Nine spin-polarized fermions on Haldane's sphere at 2l = 13 with Gaussian repulsion in the n = 1 level

N = 9 spin-polarized fermions share the 14 orbitals of one Landau level on a sphere, a finite shell with l = 13/2. That is one flux quantum above the value 2l = (5/3) N − 3 of the Read–Rezayi ν = 3/5 state. With n_m the number of pairs of angular momentum 2l − m (m odd), and Haldane's pseudopotentials V_m as coefficients,
H = 0.165 n₁ + 0.091 n₃ + 0.033 n₅ + 0.01 n₇ + 0.003 n₉ + 0.001 n₁₁.
These are the rounded values for exp(−r²/2) in the n = 1 Landau level, with r the chord in magnetic lengths ℓ and radius √(11/2). There is no neutralizing background. Bound the ground-state energy E.

Bounds are rounded outwards (lower ones down, upper ones up), and the certificate's constant down. Gaps come from the printed numbers.

The 7 numbers n_m ≥ 0 sum to 36. Spread evenly over the pair states they give 2.6739, the mean energy of all 2,002 states. The occupations 11100001111110 of the L_z orbitals give E ≤ 2.4828. An unrestricted determinant (80 ms) gives E ≤ 2.4640. The best vector in 102 occupation states (20 ms) gives E ≤ 2.4180. Gaps to the best upper bound are given as shares of the 0.2559 gained below that mean.

Minimizing ⟨H⟩ over mean n_m, under conditions that every state obeys, bounds E from below. The rank-k density multipole has the square G_k = 9 + 2 Σ R_k(m) n_m ≥ 0, where the 6j symbol in R_k(m) = 14(−1)^m{13/2 13/2 13−m; 13/2 13/2 k} makes it a polynomial in x = (13 − m)(14 − m)/97.5 − 1: R₁ = x, R₂ = (195 x² + 2 x − 65)/128. The five holes form h_m = n_m − (2/7) w_m ≥ 0 pairs in a channel of w_m states, so n₁ ≥ 50/7, n₃ ≥ 6, n₅ ≥ 34/7 and so on.
With G₁ alone, the minimum 1.9194 has n₃ ≈ 12.61 and n₅ ≈ 23.39, where R₁ ≈ 0.128, −0.262 and G₁ = 0. Dually, with rounded multipliers, every V_m ≥ 0.0719 + 0.1488 R₁, and Σ R_k n_m ≥ −4.5, so E ≥ 36·0.0719 − 4.5·0.1488 ≥ 1.9188.
With G₁ and G₂ alone, the minimum 2.2743 has n₁ ≈ 10.64, n₅ ≈ 11.56 and n₇ ≈ 13.80, where R₂ ≈ 0.050, −0.408, −0.023 and G₁ = G₂ = 0. Dually, again with rounded multipliers, every V_m ≥ 0.0849 + 0.1298 R₁ + 0.0441 R₂, so E ≥ 36·0.0849 − 4.5·0.1739 ≥ 2.2738.
With G₁, …, G₄ alone, the minimum 2.2754 has n₁ ≈ 10.23, n₅ ≈ 14.90, n₇ ≈ 9.58 and n₁₃ = 9/7, where R₄ ≈ −0.485, 0.188, −0.378, 1.000 and G₁ = G₂ = G₄ = 0.
With G₁, …, G₅ alone, the minimum 2.3240 has n₁ ≈ 9.02, n₃ ≈ 3.87, n₅ ≈ 12.42, n₇ ≈ 5.93 and n₉ = 81/17, where R₅ ≈ −0.400, 0.326, −0.350, 0.016, 0.441 and G₁ = G₂ = G₄ = G₅ = 0.
Each row gives the bound, and the multipole that its minimum violates most, both from unrounded n_m.
conditions | E ≥ | gap | worst multipole | time
G_k, k ≤ 1 | 1.9194 | 195% | G₂ = −22 | <1 ms
G_k, k ≤ 2 | 2.2743 | 56% | G₄ = −7.4 | <1 ms
G_k, k ≤ 3 | 2.2743 | 56% | G₄ = −7.4 | <1 ms
G_k, k ≤ 4 | 2.2754 | 56% | G₅ = −12 | <1 ms
G_k, k ≤ 5 | 2.3240 | 37% | all ≥ 0 | <1 ms
all G_k, holes | 2.3461 | 28% | all ≥ 0 | 1 ms
Onsager's choice, subtracting the potential's own multipole expansion, gives 2.2866 (gap 51%).

A rounded certificate for the full linear program subtracts
0.0673 G₁ + 0.01818 G₂ + 0.00607 G₅ + 0.00129 h₉ + 0.01283 h₁₁ + 0.02311 h₁₃
from H, leaving the constant −0.795702 and pair energies ≥ 0.087267. So E ≥ 36·0.087267 − 0.795702 ≥ 2.3459. The best trial state's excess of 0.0721 over that sits, by unrounded values, in G₂ (51%), G₅ (29%), h₁₁ (9%) and G₁ (7%), with the other 4% in smaller terms. The unrounded certificate, which isn't printed, proves the stronger 2.3461.

For cubic O, O†O + OO† has no three-body part, so it constrains the n_m too. Its positivity for O = a†a†a† (T1: 15 blocks up to 2×2, 20 ms) gives 2.3464 (gap 28%). Adding O = a†a†a (T2: 19 blocks up to 7×7, 40 ms) gives 2.3813 (gap 14%). In all, 2.3813 ≤ E ≤ 2.4180, with the lower bound from the run with T2, whose own certificate isn't printed.

The mean n_m at each optimum, and the structure factor from all the unrounded n_m (uncertified):
m | x | spread evenly | linear program | + T1, T2 | best trial
1 | 0.60 | 9.89 | 8.25 | 8.24 | 8.19
3 | 0.13 | 8.31 | 6.05 | 6.93 | 7.85
5 | −0.26 | 6.73 | 10.91 | 9.72 | 8.66
7 | −0.57 | 5.14 | 6.51 | 5.86 | 5.37
9 | −0.79 | 3.56 | 2.57 | 3.43 | 3.68
11 | −0.94 | 1.98 | 1.43 | 1.54 | 1.91
13 | −1.00 | 0.40 | 0.29 | 0.29 | 0.34
G_k/9 for k = 1, …, 12, linear program: 0, 0, 1.18, 0.46, 0, 0.58, 0.79, 0.63, 0.36, 0.05, 0.07, 0.35.
+ T1, T2: 0.00, 0.12, 0.96, 0.48, 0.23, 0.48, 0.71, 0.57, 0.29, 0.18, 0.20, 0.30.
Best trial: 0.01, 0.23, 0.73, 0.57, 0.38, 0.44, 0.60, 0.47, 0.29, 0.24, 0.30, 0.33.

Adding ⟨H⟩ ≤ 2.418 and extremizing each quantity proves that every ground state has 7.14 ≤ ⟨n₁⟩ ≤ 9.06, 6.00 ≤ ⟨n₃⟩ ≤ 10.52, 3.62 ≤ ⟨G₃⟩ ≤ 8.71 and G₁ ≤ 0.570. As L(L + 1) = 48.75 G₁, its angular momentum is L ≤ 9/2, out of a possible 45/2.